Anticommutation bounds for Ising bonds with mixed axes in a field on a 15-site fragment of the triangular lattice

With Pauli matrices X, Y, Z on 15 sites, H is the sum of
−XᵢXⱼ on i–j = 6–9, 7–12
−ZᵢZⱼ on i–j = 1–3, 2–3, 3–4, 3–5, 4–5, 8–9, 9–14, 10–11, 12–13, 12–15
−2YᵢYⱼ on i–j = 1–2, 4–6, 5–7, 6–10, 7–11, 8–14, 9–10, 11–12, 13–15
−2Zᵢ on every site
Bound its lowest eigenvalue E₀.

Bounds, including those on the stars' eigenvalues, are rounded outwards (lower ones down, upper ones up). Percentages come from the printed bounds.

The 36 terms alone give E₀ ≥ −12×1 − 24×2 = −60. If strings P anticommute in pairs, (Σ cP)² = Σ c². Split H into such groups, and add up their minima:
  −X₆X₉ − 2Y₉Y₁₀ − 2Z₉ ≥ −3
  −X₇X₁₂ − 2Y₇Y₁₁ − 2Z₇ ≥ −3
  −2Y₁Y₂ − 2Z₂ ≥ −√8
  −2Y₄Y₆ − 2Z₄ ≥ −√8
  −2Y₅Y₇ − 2Z₅ ≥ −√8
  −2Y₆Y₁₀ − 2Z₆ ≥ −√8
  −2Y₈Y₁₄ − 2Z₈ ≥ −√8
  −2Y₁₁Y₁₂ − 2Z₁₁ ≥ −√8
  −2Y₁₃Y₁₅ − 2Z₁₃ ≥ −√8
  the 16 terms left, one by one, ≥ −22
So E₀ ≥ −2×3 − 10×1 − 7×√8 − 6×2 ≥ −47.799.

Halving some terms between two groups does better:
  −0.5X₆X₉ − Y₄Y₆ − 2Z₆ ≥ −√5.25
  −0.5X₆X₉ − Y₉Y₁₀ − 2Z₉ ≥ −√5.25
  −0.5X₇X₁₂ − Y₇Y₁₁ − 2Z₇ ≥ −√5.25
  −0.5X₇X₁₂ − Y₁₁Y₁₂ − 2Z₁₂ ≥ −√5.25
  −Z₄Z₅ − Y₅Y₇ ≥ −√2
  −Z₈Z₉ − Y₉Y₁₀ ≥ −√2
  −Z₁₀Z₁₁ − Y₆Y₁₀ ≥ −√2
  −Z₁₂Z₁₃ − Y₁₁Y₁₂ ≥ −√2
  −Y₁Y₂ − 2Z₁ ≥ −√5
  −Y₁Y₂ − 2Z₂ ≥ −√5
  −Y₄Y₆ − 2Z₄ ≥ −√5
  −Y₅Y₇ − 2Z₅ ≥ −√5
  −Y₆Y₁₀ − 2Z₁₀ ≥ −√5
  −Y₇Y₁₁ − 2Z₁₁ ≥ −√5
  −Y₈Y₁₄ − 2Z₈ ≥ −√5
  −Y₈Y₁₄ − 2Z₁₄ ≥ −√5
  −Y₁₃Y₁₅ − 2Z₁₃ ≥ −√5
  −Y₁₃Y₁₅ − 2Z₁₅ ≥ −√5
  the 7 terms left, one by one, ≥ −8
So E₀ ≥ −4×√5.25 − 6×1 − 4×√2 − 10×√5 − 2 ≥ −45.183.

Or split H into stars, each with the field on a site and half of each of its bonds. Their lowest eigenvalues are at least −2.693 for {1,2,8,13,14,15}, −4 for {3}, −3.163 for {4,5}, −2.873 for {6,7} and −3.202 for {9,10,11,12}, so E₀ ≥ −45.038.

From above, take a stabilizer state with Z₁ = Z₂ = Z₃ = Z₄ = Z₅ = Z₆ = Z₇ = Z₈ = Z₉ = Z₁₀ = Z₁₁ = Z₁₂ = Z₁₃ = Z₁₄ = Z₁₅ = +1. Then Z₁Z₃ = Z₁·Z₃ = +1, Z₂Z₃ = Z₂·Z₃ = +1, Z₃Z₄ = Z₃·Z₄ = +1, Z₃Z₅ = Z₃·Z₅ = +1, Z₄Z₅ = Z₄·Z₅ = +1, Z₈Z₉ = Z₈·Z₉ = +1, Z₉Z₁₄ = Z₉·Z₁₄ = +1, Z₁₀Z₁₁ = Z₁₀·Z₁₁ = +1, Z₁₂Z₁₃ = Z₁₂·Z₁₃ = +1 and Z₁₂Z₁₅ = Z₁₂·Z₁₅ = +1. The other 11 terms average 0, as each anticommutes with one of these (X₆X₉ with Z₆, X₇X₁₂ with Z₇, Y₁Y₂ with Z₁, Y₄Y₆ with Z₄, Y₅Y₇ with Z₅, Y₆Y₁₀ with Z₆, Y₇Y₁₁ with Z₇, Y₈Y₁₄ with Z₈, …). So E₀ ≤ −15×2 − 10×1 = −40.

A Lanczos vector on 32,768 states certifies E₀ ≤ −43.09490. Relative to that upper bound, the groups are 4.8% off, the stars 4.5% and the stabilizer state 7.2%. A moment bound minimizes ⟨H⟩ requiring only ⟨O†O⟩ ≥ 0, for O in the span of 1 and:
  the 45 single Paulis (61 moments after symmetry): E₀ ≥ −44.557, 3.4% off
  the 36 terms, knowing only which anticommute (Lovász): E₀ ≥ −44.250, 2.7% off
  the terms, with their true products (214 moments): E₀ ≥ −43.885, 1.8% off
  + all strings on a site or bond (723 moments, 0.6 s): E₀ ≥ −43.0958, 0.0021% off
  + products of touching terms (972 moments, 1 s): E₀ ≥ −43.0951, <0.001% off

Uncertified means of each type of term:
term | Lovász | last relaxation | a ground state
XX | 0.147 | 0.096 | 0.096
ZZ | 0.902 | 0.907 | 0.907
YY | 0.431 | 0.328 | 0.328
Z | 0.906 | 0.931 | 0.931